Casimir inequalities for a spin-(1, 1, ½) Heisenberg strip with three sites, one triangle and one pentagon per cell

Each cell n ∈ ℤ has spins aₙ, bₙ and cₙ of lengths 1, 1 and ½ (ħ = 1), and

H = Σₙ [aₙ·bₙ + bₙ·aₙ₊₁ + aₙ·cₙ + cₙ·aₙ₊₂ + bₙ·bₙ₊₁].

Bound the ground-state energy per cell, e, in exact rationals by adding angular momenta.

Bounds and percentage ranges are rounded outwards (lower ends down, upper ends up), but a fraction's decimal after ≈ is rounded to the nearest. The gap and percentages come from the printed bounds.

Averaged over n, let x = ⟨aₙ·bₙ + bₙ·aₙ₊₁⟩/2, y = ⟨aₙ·cₙ + cₙ·aₙ₊₂⟩/2 and z = ⟨bₙ·bₙ₊₁⟩, so that e = 2x + 2y + z. A block here is two groups of spins, with one coupling inside each and one between them. The pairs in a group of total length A add up to [A(A + 1) − Σs(s + 1)]/2, and groups of lengths A ≥ B have a scalar product in [−B(A + 1), AB]. A block's lowest level, averaged over its images under the lattice's symmetries, is a linear inequality on the means, and a linear program combines these.

Single bonds give x ≥ −2, y ≥ −1 and z ≥ −2, so e ≥ −4 − 2 − 2 = −8.

Blocks of three spins:
- (b₁ + a₂ + b₂)² ≥ 0 puts its three pairs' sum at or above (0 − 3×2)/2, so 2x + z ≥ −3 (the last optimum had −6).
- c₁·(a₁ + a₃) ≥ −½×(2 + 1), so y ≥ −3/4 (was −1).
Then e = (2x + z) + 2y ≥ −3 − 3/2 = −9/2 = −4.5. An optimal point is x = −1, y = −3/4, z = −1. Such blocks of four, five or six gain nothing in x, y and z alone.

Bring in the uncoupled p = ⟨bₙ·cₙ + cₙ·bₙ₊₁⟩/2, q = ⟨bₙ·cₙ₊₁ + cₙ·bₙ₊₂⟩/2 and r = ⟨cₙ·cₙ₊₂⟩, which must cancel in the end:
- With c₁ + b₂ + b₃ + c₃ of length 0, 1, 2 or 3, 2 a₃·(c₁ + b₂ + b₃ + c₃) + c₁·b₂ + c₁·b₃ + c₁·c₃ + b₂·b₃ + b₂·c₃ + b₃·c₃ is at least 0 − 11/4 = −11/4, −4 − 7/4 = −23/4, −6 + 1/4 = −23/4 or −8 + 13/4 = −19/4, so 4x + 4y + z + 2p + 2q + r ≥ −23/4.
- With b₁ + b₂ of length 0, 1 or 2, −2 c₂·(b₁ + b₂) + b₁·b₂ is at least 0 − 2 = −2, −1 − 1 = −2 or −2 + 1 = −1, so z − 2p − 2q ≥ −2.
- c₁·c₃ ≤ ½×½, so r ≤ 1/4.
Then e = (1/2)(4x + 4y + z + 2p + 2q + r) + (1/2)(z − 2p − 2q) − (1/2)r ≥ −23/8 − 1 − 1/8 = −4. An optimal point is x = −1/2, y = −3/4, z = −3/2, p = 1/8, q = 1/8, r = 1/4.

All two-group blocks of up to six among nine consecutive spins (ordered a₁, b₁, c₁, a₂, …), with 16 unknowns, give e ≥ −3.9311 from 11 inequalities, a separate certificate that is not printed. The uncoupled p, q and r were picked with hindsight, by trying subsets of the means in this program's certificate.

From above, take products of blocks in which two groups at full length are coupled to their least total spin. The projection theorem gives the moments, and a bond between blocks has their product. Periods of 1, 2 and 3 cells were searched.
- Single spins, repeated every cell: point a₁ up and b₁, c₁ down. Then x = −1, y = −1/2 and z = 1, so e ≤ −2.
- Pairs, repeated every three cells: couple b₂ with b₃ to a singlet, so that ⟨b₂·b₃⟩ = −2; point a₁, a₂, a₃ up and b₁, c₁, c₂, c₃ down. Then x = (−2×1 + 4×0)/6 = −1/3, y = −1/2 and z = (2×0 − 2)/3 = −2/3, so e ≤ −7/3 ≈ −2.3333.
- Up to five spins, repeated every two cells: couple b₁ + c₁ (spin 3/2) with a₁ to total spin ½, pointing up, so that ⟨a₁·b₁⟩ = −5/3, ⟨a₁·c₁⟩ = −5/6, ⟨bᶻ₁⟩ = 5/9, ⟨cᶻ₁⟩ = 5/18 and ⟨aᶻ₁⟩ = −1/3; likewise b₂ + c₂ with a₂, pointing down. Then x = (−2×5/3 + 2×5/27)/4 = −20/27, y = (−2×5/6 − 2×5/54)/4 = −25/54 and z = −25/81, so e ≤ −220/81 ≈ −2.7160.

Numerically, locally translation-invariant density matrices on 8 spins certify e ≥ −3.658 (0.9 s for the best cluster tried), and a matrix-product state of bond dimension 32 certifies e ≤ −3.419 (1 s). The gap between the rational bounds −3.9311 (from all two-group blocks) and −220/81 is 1.215, about 36% of |e| ≈ 3.419. By the numerical bounds, the rational lower bound's own error is 22 to 43% of that gap.

The matrix-product state has x = −0.720, y = −0.661, z = −0.658, p = 0.196, q = 0.219 and r = 0.188 (uncertified). Its excess over −4, which includes its own error, is the sum of each inequality's slack times its multiplier:

inequality | slack | multiplier | product
4x + 4y + z + 2p + 2q + r ≥ −23/4 | 0.586 | 1/2 | 0.293
z − 2p − 2q ≥ −2 | 0.512 | 1/2 | 0.256
r ≤ 1/4 | 0.062 | 1/2 | 0.031

These products, from the rounded means, add up to 0.580.

With coupling J on the z bonds, e = 2x + 2y + Jz. Keep to coupled pairs. Other blocks then matter too:
- a₃·(c₁ + b₂ + b₃ + c₃) ≥ −1×(3 + 1), so x + y ≥ −2.
- With b₁ + b₂ of length 0, 1 or 2, 2 a₂·(b₁ + b₂) + b₁·b₂ is at least 0 − 2 = −2, −4 − 1 = −5 or −6 + 1 = −5, so 4x + z ≥ −5.
- With b₁ + b₂ of length 0, 1 or 2, a₂·(b₁ + b₂) + 2 b₁·b₂ is at least 0 − 4 = −4, −2 − 2 = −4 or −3 + 2 = −1, so x + z ≥ −2.
- b₂·(b₁ + b₃) ≥ −1×(2 + 1), so z ≥ −3/2.

J | optimal x, y, z | e ≥
0 to 1/2 | −5/4, −3/4, 0 | −4
1/2 to 2 | −1, −3/4, −1 | −7/2 − J
2 to 4 | −1/2, −3/4, −3/2 | −5/2 − (3/2)J